From DQ towards DQG, one inequality at a time: 1,3,4-thiadiazole (C₂H₂N₂S) with C–H at 1.6 Å, (8e, 8o)

The model geometry is planar C2v, with these bond lengths in Å: C1–N1, C2–N2 1.28; each C–S 1.74; N1–N2 1.32; C1–H1, C2–H2 1.07. Angles: C2–S–C1 85°, H1–C1–S 122°. From there C1–H1 and C2–H2 are set to 1.6 Å, the pieces moving rigidly. H is the Coulomb Hamiltonian of 8 electrons in the 8 natural orbitals of a ¹A₁ CASSCF/6-31G solution, with 18 inner orbitals (10 a₁, 2 b₁, 6 b₂) kept full. This finite model is defined by its integrals in double precision, and its lower bounds say nothing about the continuum.

Orbitals (C2v labels; main atomic weights):
1 (b₁): π(C–N, N–N); N 2p 76%, C 2p 23%
2 (a₁): σ(C–H); H 1s 43%, C 2p 37%
3 (b₂): σ(C–H); H 1s 46%, C 2p 40%
4 (a₂): π(C–N); C 2p 64%, N 2p 36%
5 (b₁): π*(C–N, C–S); C 2p 64%, N 2p 24%
6 (a₁): σ*(C–H); H 1s 56%, C 2p 23%
7 (b₂): σ*(C–H); H 1s 54%, C 2p 30%
8 (a₂): π*(C–N, N–N); N 2p 64%, C 2p 36%

The determinant Φ with occupations |22220000⟩ lies at −582.9083 hartree. E is H's lowest singlet eigenvalue, in millihartree (mEh) from there, and −E will be called the correlation energy. Starting from the DQ lower bound, how much does each short violated inequality of type G buy?

Energy bounds are rounded outwards (lower ones down, upper ones up). The gaps and percentages that follow come from the printed numbers.

⟨H⟩ is linear in the one- and two-electron density matrices (the moments), so its minimum under conditions that every state obeys is a lower bound, here certified in interval arithmetic. The minimizing moments are called the optimum. With annihilators a, occupations n = a†a and their total N, ⟨B†B⟩ ≥ 0 for any linear combination B of monomials aa (D), a†a† (Q) or a†a (G). The moments are spin-invariant, and obey the sum rules ⟨X(N − 8)⟩ = ⟨XS_z⟩ = 0 for X = 1 or a†a.

Full CI (468 ¹A₁ functions) gives a state Ψ with the leading weights |22220000⟩ 0.837, |21120110⟩ 0.034, |12211001⟩ 0.032, |22202000⟩ 0.021, |22020200⟩ 0.0091, |22020020⟩ 0.0090 and occupations 1.933, 1.918, 1.913, 1.889, 0.101, 0.086, 0.083, 0.078. Ψ proves E ≤ −142.97 and is numerically exact, so a lower bound's gap to that is its own slack. DQ gives E ≥ −1482.0, a gap of 937% of the correlation energy, and DQG gives E ≥ −155.50 (8.8%, in 0.1 s). Each step below finds a few monomials that expose a violation in the last optimum, imposes the condition on all their combinations (a small block of its matrix), and minimizes again. Progress is given as a share of the way from DQ to DQG. Moments are uncertified, and those of the DQ optimum include the occupations 1.000, 1.000, 1.000, 1.000, 1.000, 1.000, 1.000, 1.000.

Step 1. The optimum violates G on orbitals 1 [π(C–N, N–N)], 3 [σ(C–H)], 6 [σ*(C–H)] and 8 [π*(C–N, N–N)]. Take B₁ = a†₁↑a₆↓ and B₂ = a†₈↑a₃↓.
rounded mean of | Ψ | DQ
B₁†B₁ = (1−n₁↑)n₆↓ = n₆↓ − n₁↑n₆↓ | 0.002 | −0.193
B₂†B₂ = n₃↓(1−n₈↑) = n₃↓ − n₃↓n₈↑ | 0.920 | −0.242
B₁†B₂ = a†₆↓a₁↑a†₈↑a₃↓ = a†₆↓a†₈↑a₃↓a₁↑ | −0.009 | −1.196
The last column's −0.242 for B₂ is already impossible, and the cross term makes it worse. For B = B₁ + B₂, ⟨B†B⟩ = −0.193 − 0.242 − 2×1.196 = −2.827, against 0.904 in Ψ. Then E ≥ −1481.5, up by 0.5, and 0.04% of the way.

Step 2. The optimum violates G on orbitals 2 [σ(C–H)] and 8 [π*(C–N, N–N)]. For B = a†₂↑a₈↓, B†B = (1−n₂↑)n₈↓ = n₈↓ − n₂↑n₈↓ has the mean 0.002 in Ψ, but −0.976 in that optimum. Then E ≥ −1481.3, up by 0.2, and 0.1% of the way.

Step 3. The optimum violates G on orbitals 3 [σ(C–H)], 4 [π(C–N)], 5 [π*(C–N, C–S)] and 6 [σ*(C–H)]. Take B₁ = a†₃↑a₅↓ and B₂ = a†₆↑a₄↓.
rounded mean of | Ψ | after step 2
B₁†B₁ = (1−n₃↑)n₅↓ = n₅↓ − n₃↑n₅↓ | 0.003 | −0.103
B₂†B₂ = n₄↓(1−n₆↑) = n₄↓ − n₄↓n₆↑ | 0.905 | −0.203
B₁†B₂ = a†₅↓a₃↑a†₆↑a₄↓ = a†₅↓a†₆↑a₄↓a₃↑ | 0.030 | 0.847
The last column's −0.203 for B₂ is already impossible, and the cross term makes it worse. For B = B₁ − B₂, ⟨B†B⟩ = −0.103 − 0.203 − 2×0.847 = −2.000, against 0.848 in Ψ. Then E ≥ −1468.9, up by 12.4, and 1.0% of the way.

Step 4. The optimum violates G on orbitals 1 [π(C–N, N–N)], 2 [σ(C–H)], 5 [π*(C–N, C–S)] and 6 [σ*(C–H)]. Take B₁ = a†₂↑a₁↑ and B₂ = a†₆↑a₅↑.
rounded mean of | Ψ | after step 3
B₁†B₁ = n₁↑(1−n₂↑) = n₁↑ − n₁↑n₂↑ | 0.040 | −0.255
B₂†B₂ = n₅↑(1−n₆↑) = n₅↑ − n₅↑n₆↑ | 0.048 | −0.255
B₁†B₂ = a†₁↑a₂↑a†₆↑a₅↑ = a†₁↑a†₆↑a₅↑a₂↑ | 0.005 | 0.697
The last column's −0.255 for B₁ is already impossible, and the cross term makes it worse. For B = B₁ − B₂, ⟨B†B⟩ = −0.255 − 0.255 − 2×0.697 = −1.904, against 0.078 in Ψ. Then E ≥ −1467.0, up by 1.9, and 1.1% of the way.

Step 5. The optimum violates G on orbitals 1 [π(C–N, N–N)], 2 [σ(C–H)], 7 [σ*(C–H)] and 8 [π*(C–N, N–N)]. Take B₁ = a†₈↑a₇↓ and B₂ = a†₁↑a₂↓.
rounded mean of | Ψ | after step 4
B₁†B₁ = n₇↓(1−n₈↑) = n₇↓ − n₇↓n₈↑ | 0.039 | −0.031
B₂†B₂ = (1−n₁↑)n₂↓ = n₂↓ − n₁↑n₂↓ | 0.031 | −0.148
B₁†B₂ = a†₇↓a₈↑a†₁↑a₂↓ = a†₁↑a†₇↓a₈↑a₂↓ | −0.002 | −0.431
The last column's −0.148 for B₂ is already impossible, and the cross term makes it worse. For B = B₁ + B₂, ⟨B†B⟩ = −0.031 − 0.148 − 2×0.431 = −1.041, against 0.066 in Ψ. Then E ≥ −1465.2, up by 1.8, and 1.3% of the way.

Step 6. The optimum violates G on orbitals 1 [π(C–N, N–N)] and 3 [σ(C–H)]. For B = a†₁↑a₃↓, B†B = (1−n₁↑)n₃↓ = n₃↓ − n₁↑n₃↓ has the mean 0.031 in Ψ, but −0.811 in that optimum. Then E ≥ −1464.0, up by 1.2, and 1.4% of the way.

Step 7. The optimum violates G on orbitals 2 [σ(C–H)], 6 [σ*(C–H)] and 8 [π*(C–N, N–N)]. Take B₁ = a†₂↑a₈↑ and B₂ = a†₆↑a₈↑.
rounded mean of | Ψ | after step 6
B₁†B₁ = (1−n₂↑)n₈↑ = n₈↑ − n₂↑n₈↑ | 0.002 | 0.057
B₂†B₂ = (1−n₆↑)n₈↑ = n₈↑ − n₆↑n₈↑ | 0.037 | 0.002
B₁†B₂ = −n₈↑a†₆↑a₂↑ | 0.000 | 0.469
In the last column the cross term's size exceeds the Cauchy–Schwarz limit √(0.057×0.002) = 0.011. For B = B₁ − B₂, ⟨B†B⟩ = 0.057 + 0.002 − 2×0.469 = −0.879, against 0.039 in Ψ. Then E ≥ −1462.8, up by 1.2, and 1.4% of the way.

Step 8. The optimum violates G on orbitals 1 [π(C–N, N–N)], 3 [σ(C–H)] and 7 [σ*(C–H)]. Take B₁ = a†₁↑a₇↑ and B₂ = a†₁↑a₃↑.
rounded mean of | Ψ | after step 7
B₁†B₁ = (1−n₁↑)n₇↑ = n₇↑ − n₁↑n₇↑ | 0.002 | 0.103
B₂†B₂ = (1−n₁↑)n₃↑ = n₃↑ − n₁↑n₃↑ | 0.032 | −0.011
B₁†B₂ = (1 − n₁↑)a†₇↑a₃↑ | 0.000 | 0.450
The last column's −0.011 for B₂ is already impossible, and the cross term makes it worse. For B = B₁ − B₂, ⟨B†B⟩ = 0.103 − 0.011 − 2×0.450 = −0.808, against 0.034 in Ψ. Then E ≥ −1462.0, up by 0.8, and 1.5% of the way.

Step 9. The optimum violates G on orbitals 4 [π(C–N)], 5 [π*(C–N, C–S)] and 8 [π*(C–N, N–N)]. Take B₁ = a†₈↑a₅↑ and B₂ = a†₄↑a₅↑.
rounded mean of | Ψ | after step 8
B₁†B₁ = n₅↑(1−n₈↑) = n₅↑ − n₅↑n₈↑ | 0.048 | 0.094
B₂†B₂ = (1−n₄↑)n₅↑ = n₅↑ − n₄↑n₅↑ | 0.033 | −0.071
B₁†B₂ = −n₅↑a†₄↑a₈↑ | −0.001 | −0.482
The last column's −0.071 for B₂ is already impossible, and the cross term makes it worse. For B = B₁ + B₂, ⟨B†B⟩ = 0.094 − 0.071 − 2×0.482 = −0.941, against 0.079 in Ψ. Then E ≥ −1460.9, up by 1.1, and 1.6% of the way.

Step 10. The optimum violates G on orbitals 1 [π(C–N, N–N)], 3 [σ(C–H)], 6 [σ*(C–H)] and 8 [π*(C–N, N–N)]. Take B₁ = a†₈↑a₆↓ and B₂ = a†₁↑a₃↓.
rounded mean of | Ψ | after step 9
B₁†B₁ = n₆↓(1−n₈↑) = n₆↓ − n₆↓n₈↑ | 0.040 | 0.065
B₂†B₂ = (1−n₁↑)n₃↓ = n₃↓ − n₁↑n₃↓ | 0.031 | 0.000
B₁†B₂ = a†₆↓a₈↑a†₁↑a₃↓ = a†₁↑a†₆↓a₈↑a₃↓ | −0.002 | −0.440
In the last column B₂ has a mean square of about zero, which by Cauchy–Schwarz leaves no room for such a cross term. For B = B₁ + B₂, ⟨B†B⟩ = 0.065 + 0.000 − 2×0.440 = −0.815, against 0.067 in Ψ. Then E ≥ −1459.0, up by 1.9, and 1.7% of the way.

Some later steps, taken in the same way:
step | type | the block's lowest eigenvalue | E ≥ | of the way | gap over −E
15 | G | −0.30 | −1451.8 | 2.3% | 915%
20 | G | −0.28 | −1446.3 | 2.7% | 912%
30 | G | −0.16 | −1435.0 | 3.5% | 904%
40 | G | −0.42 | −1417.1 | 4.9% | 891%

At step 10, withdrawing the block of step 1, 2, 3, 4, 5, 6, 7, 8, 9 or 10 would cost 2.5, under 0.1, 2.2, 2.9, 4.9, under 0.1, 0.5, 0.9, 0.9 or 1.9 mEh. After step 40, the whole matrix still has an eigenvalue of −3.0 in G.